Charge transfer with three strictly correlated electrons on 8 sites of a simple cubic lattice

A finite lattice model has three electrons, at most two per site. The sites are A (0,0,0), B (0,0,1), C (2,0,1), D (0,0,2), E (6,1,0), F (6,0,1), G (7,0,1), H (6,1,1). The softened Coulomb pair energy 200/√(r² + 1) is rounded to w = 141, 115, 100, 89, 82, 49, 47, 46, 39, 33, 32, 32, 31, 28, 28 at squared distances r² = 1, 2, 3, 4, 5, 16, 17, 18, 25, 36, 37, 38, 41, 49, 50. A pair on one site has w = 200. For 0 ≤ x ≤ 0.7 the mean occupations are ρ = A x, B 0.3, C 0.9 − x, D x, E 0.4, F 0.7 − x, G 0.3, H 0.4. A plan is a mixture of configurations (lists of occupied sites) with these means, and V(x) is the least mean repulsion of any plan.

The pair energies are
    A   B   C   D   E   F   G   H
A 200 141  82  89  32  32  28  32
B     200  89 141  32  33  28  32
C         200  82  46  49  39  47
D             200  31  32  28  32
E                 200 115 100 141
F                     200 141 141
G                         200 115
H                             200

Lower bounds. For a potential u on the sites, let c be the least of repulsion minus summed u over the 112 configurations. Averaging over a plan gives V(x) ≥ c + Σ u_i ρ_i(x), a line of slope u_A + u_D − u_C − u_F. Each u below is optimal at the stated x, and a configuration that attains c is in brackets.
1. At x = 0, u = (0, 8, 38, 0, 47, 76, 41, 73) has c = 163 − 114 = 49 (ACF) and Σuρ = 150.1 − 114x, so V ≥ 199.1 − 114x.
2. At x = 0.7, u = (1, 8, 8, 0, 12, 13, 1, 13) has c = 160 − 21 = 139 (ACE) and Σuρ = 29 − 20x, so V ≥ 168 − 20x.
3. Lines 1 and 2 cross at x ≈ 0.33, where u = (0, 2, 27, 0, 42, 59, 39, 57) has c = 163 − 86 = 77 (ACF) and Σuρ = 117.5 − 86x, so V ≥ 194.5 − 86x.
4. Lines 1 and 3 cross at x ≈ 0.16, where u = (0, 7, 37, 0, 47, 65, 40, 63) has c = 163 − 102 = 61 (ACF) and Σuρ = 136.9 − 102x, so V ≥ 197.9 − 102x.
5. Lines 2 and 3 cross at x ≈ 0.40, where u = (0, 2, 10, 0, 25, 29, 9, 27) has c = 163 − 39 = 124 (ACF) and Σuρ = 53.4 − 39x, so V ≥ 177.4 − 39x.
6. Lines 3 and 4 cross at x ≈ 0.21, where u = (0, 2, 28, 0, 43, 61, 40, 59) has c = 163 − 89 = 74 (ACF) and Σuρ = 121.3 − 89x, so V ≥ 195.3 − 89x.
7. Lines 3 and 5 cross at x ≈ 0.36, where u = (0, 2, 10, 0, 25, 42, 22, 40) has c = 163 − 52 = 111 (ACF) and Σuρ = 71.6 − 52x, so V ≥ 182.6 − 52x.
8. Lines 2 and 5 cross at x ≈ 0.49, where u = (0, 2, 8, 0, 25, 27, 7, 27) has c = 161 − 35 = 126 (ACH) and Σuρ = 49.6 − 35x, so V ≥ 175.6 − 35x.
9. Lines 2 and 8 cross at x ≈ 0.51, where u = (0, 7, 8, 0, 12, 14, 2, 14) has c = 149 − 10 = 139 (ACG) and Σuρ = 30.1 − 22x, so V ≥ 169.1 − 22x.

Upper bounds. At both ends, and wherever the highest line changes, a plan attains it:
x = 0: 0.4 CEF + 0.3 CGH + 0.2 BCF + 0.1 BFH costs 0.4·210 + 0.3·201 + 0.2·171 + 0.1·206 = 199.1.
Lines 1 and 4, x = 1.2/12 = 0.1: 0.3 CGH + 0.2 BEF + 0.2 CEF + 0.1 ACF + 0.1 BCH + 0.1 CDF costs 0.3·201 + 0.2·180 + 0.2·210 + 0.1·163 + 0.1·168 + 0.1·163 = 187.7.
Lines 4 and 6, x = 2.6/13 = 0.2: 0.3 BEF + 0.2 ACF + 0.2 CDH + 0.2 CGH + 0.1 CEG costs 0.3·180 + 0.2·163 + 0.2·161 + 0.2·201 + 0.1·185 = 177.5.
Lines 6 and 3, x = 0.8/3 = 4/15: 0.2 ACF + 0.2 CDH + 1/6 BEF + 1/6 CEG + 2/15 BGH + 1/15 ACH + 1/15 DEF costs 0.2·163 + 0.2·161 + (1/6)·180 + (1/6)·185 + (2/15)·175 + (1/15)·161 + (1/15)·178 = 5147/30.
Lines 3 and 7, x = 11.9/34 = 0.35: 0.25 BEG + 0.2 ACF + 0.2 CDH + 0.15 ACH + 0.15 DEF + 0.05 BGH costs 0.25·160 + 0.2·163 + 0.2·161 + 0.15·161 + 0.15·178 + 0.05·175 = 164.4.
Lines 7 and 5, x = 5.2/13 = 0.4: 0.3 BEG + 0.2 ACH + 0.2 CDH + 0.1 ACF + 0.1 ADF + 0.1 DEF costs 0.3·160 + 0.2·161 + 0.2·161 + 0.1·163 + 0.1·153 + 0.1·178 = 161.8.
Lines 5 and 8, x = 1.8/4 = 0.45: 0.3 BEG + 0.25 ACH + 0.2 ADF + 0.15 CDH + 0.05 CDE + 0.05 DEF costs 0.3·160 + 0.25·161 + 0.2·153 + 0.15·161 + 0.05·159 + 0.05·178 = 159.85.
Lines 8 and 9, x = 6.5/13 = 0.5: 0.3 BEG + 0.2 ACH + 0.2 ADF + 0.1 ADH + 0.1 CDE + 0.1 CDH costs 0.3·160 + 0.2·161 + 0.2·153 + 0.1·153 + 0.1·159 + 0.1·161 = 158.1.
Lines 9 and 2, x = 1.1/2 = 0.55: 0.25 ADH + 0.25 BEG + 0.15 ADF + 0.15 CDE + 0.1 ACH + 0.05 ACG + 0.05 BCH costs 0.25·153 + 0.25·160 + 0.15·153 + 0.15·159 + 0.1·161 + 0.05·149 + 0.05·168 = 157.
x = 0.7: 0.4 ADH + 0.3 ADE + 0.2 BCG + 0.1 BEG costs 0.4·153 + 0.3·152 + 0.2·156 + 0.1·160 = 154.
Mixing neighbouring plans attains it in between, so V is exact throughout. Its greatest sag below its end-to-end chord is 12.15, and relative to that the largest gap was 38% with 2 lines, 15% with 3 or 4, 3.9% with 5 or 6, 1.5% with 7 and 0.71% with 8.

At a kink two potentials are optimal, so their difference stops a combination of counts n from fluctuating:
x | slope | in every optimal plan
0.1 | −114 → −102 | n(ADE) − 9n(H) − 10n(F) = −9, and also n(FH) = 1
0.2 | −102 → −89 | 4n(ADG) − n(B) − 5n(C) = −1, and also n(BC) = 1
4/15 | −89 → −86 | n(ABD) − n(FH) = 0
0.35 | −86 → −52 | n(ABD) = 1
0.4 | −52 → −39 | n(FGH) = 1
0.45 | −39 → −35 | n(CFG) = 1
0.5 | −35 → −22 | 18n(B) + 13n(ACD) + 8n(G) = 26, and also n(EFH) = 1
0.55 | −22 → −20 | 2n(AB) + n(CDE) = 3
For any bias b between −86 and −52, V(x) − bx is least at x = 0.35.